A donor at the centre of a square quantum well in a magnetic field

An electron between hard walls at z = 0 and 2.5 has H = ½(p + A)² − 1/r, with r measured from z = 1.25 on the axis, and A = 2.5(−y, x), in effective atomic units. In the continuum, enclose E, the lowest level with L_z = 0 that is even about the midplane, measured from (2/25)π² + 2.5.

Bounds are rounded outwards (lower ones down, upper ones up), with the costs Δ rounded down, and θ and the lowest K up. Percentages come from the printed bounds, and the one after “at most” is rounded up.

With ρ the distance in the plane, 1/r ≤ 1/ρ, and dropping the diamagnetic term gives the two-dimensional level n = 1/2, E ≥ −2 − 2.5, the last term being B(L_z − 1)/2.

Subband n is sin(nπz/2.5). The next six subbands of even parity, 3, 5, 7, 9, 11 and 13, cost 8, 24, 48, 80, 120 and 168 times (2/25)π² more than the lowest, or at least Δ = 6.31, 18.9, 37.8, 63.1, 94.7 and 132. Hydrogen's ground state and the diamagnetic inequality give ⟨1/r⟩ ≤ √(2⟨K⟩) for the whole kinetic energy K. The ratio of that bound to K's excess over the threshold falls as K grows. So in the higher subbands it is greatest at their lowest K, about 9.61, where it's √19.22/6.31 ≤ θ = 0.7. So 0.3Δ is left after the attraction. Let V(ρ) be the elements of 1/r from the lowest subband, with V₁ the diagonal one. Keeping that subband alone, the planar well of depth V₁ bounds E from above. Completing a square with each higher subband's remaining cost gives the deeper well W = V₁ + ΣV²/(0.3Δ), which bounds it from below. The table shows three of the V. Its W sums five, unrounded, and charges the rest of the variance to the sixth Δ.
ρ | 1/ρ | V₁ | V to 3 | V to 5 | V to 7 | variance of 1/r | W | 0.81/ρ − 0.46 + 3.125ρ²
0.1 | 10.0 | 3.86 | −2.0 | 1.2 | −0.82 | 6.8 | 6.34 | 7.67
0.2 | 5.00 | 2.82 | −1.1 | 0.49 | −0.26 | 1.6 | 3.52 | 3.72
0.3 | 3.33 | 2.25 | −0.69 | 0.23 | −0.097 | 0.54 | 2.51 | 2.52
0.4 | 2.50 | 1.87 | −0.46 | 0.11 | −0.039 | 0.23 | 1.99 | 2.07
0.5 | 2.00 | 1.60 | −0.32 | 0.053 | −0.017 | 0.11 | 1.66 | 1.94
0.7 | 1.43 | 1.24 | −0.17 | 0.011 | −0.0050 | 0.029 | 1.26 | 2.23
0.9 | 1.11 | 1.01 | −0.099 | −3.9e-4 | −0.0025 | 0.0099 | 1.02 | 2.97
1 | 1.00 | 0.923 | −0.078 | −0.0022 | −0.0021 | 0.0061 | 0.926 | 3.48
The last column is proved to exceed W, so E ≥ −2.5 + 0.46 − 0.81²/(2·0.5²) ≥ −3.36. The mean squared separation along z is 6.25·(1/12 − 0.5/π²) ≈ 0.204, so far out V₁ ≈ 1/ρ − 0.102/ρ³.

Fine staircases put V₁'s level between −1.853 and −1.827, so E ≤ −1.827. All the V² add up to the variance of 1/r in the lowest subband, so W's sum can stop after a few terms, with the remainder charged to the next Δ:
terms | next Δ | lower | gap/binding | seconds
0 | 6.31 | −2.919 | 60% | 0.4
1 | 18.9 | −2.448 | 34% | 0.4
2 | 37.8 | −2.381 | 30% | 0.4
3 | 63.1 | −2.361 | 29% | 0.4
5 | 132 | −2.349 | 29% | 0.4
So one subband misses at most 29% of the binding energy, which is taken at the upper bound. The staircases' own error is 5.0% of the last gap.

The one-subband state has ⟨ρ⟩ ≈ 0.495 and ⟨V₁⟩ ≈ 1.91, and ⟨V²⟩/Δ is 0.69/6.31 ≈ 0.11 for 3, 0.23/18.9 ≈ 0.012 for 5, 0.12/37.8 ≈ 0.0032 for 7, 0.071/63.1 ≈ 0.0011 for 9 and 0.048/94.7 ≈ 5.1e-4 for 11 (uncertified).

Moving the donor (at the centre only odd n couple):
its z | θ | lower | upper | gap/binding
1.25 | 0.7 | −2.349 | −1.827 | 29%
0.9375 | over 0.75 | not tried | – | –
0.625 | over 0.75 | not tried | – | –
0.3125 | over 0.75 | not tried | – | –
0 | over 0.75 | not tried | – | –
−0.625 | over 0.75 | not tried | – | –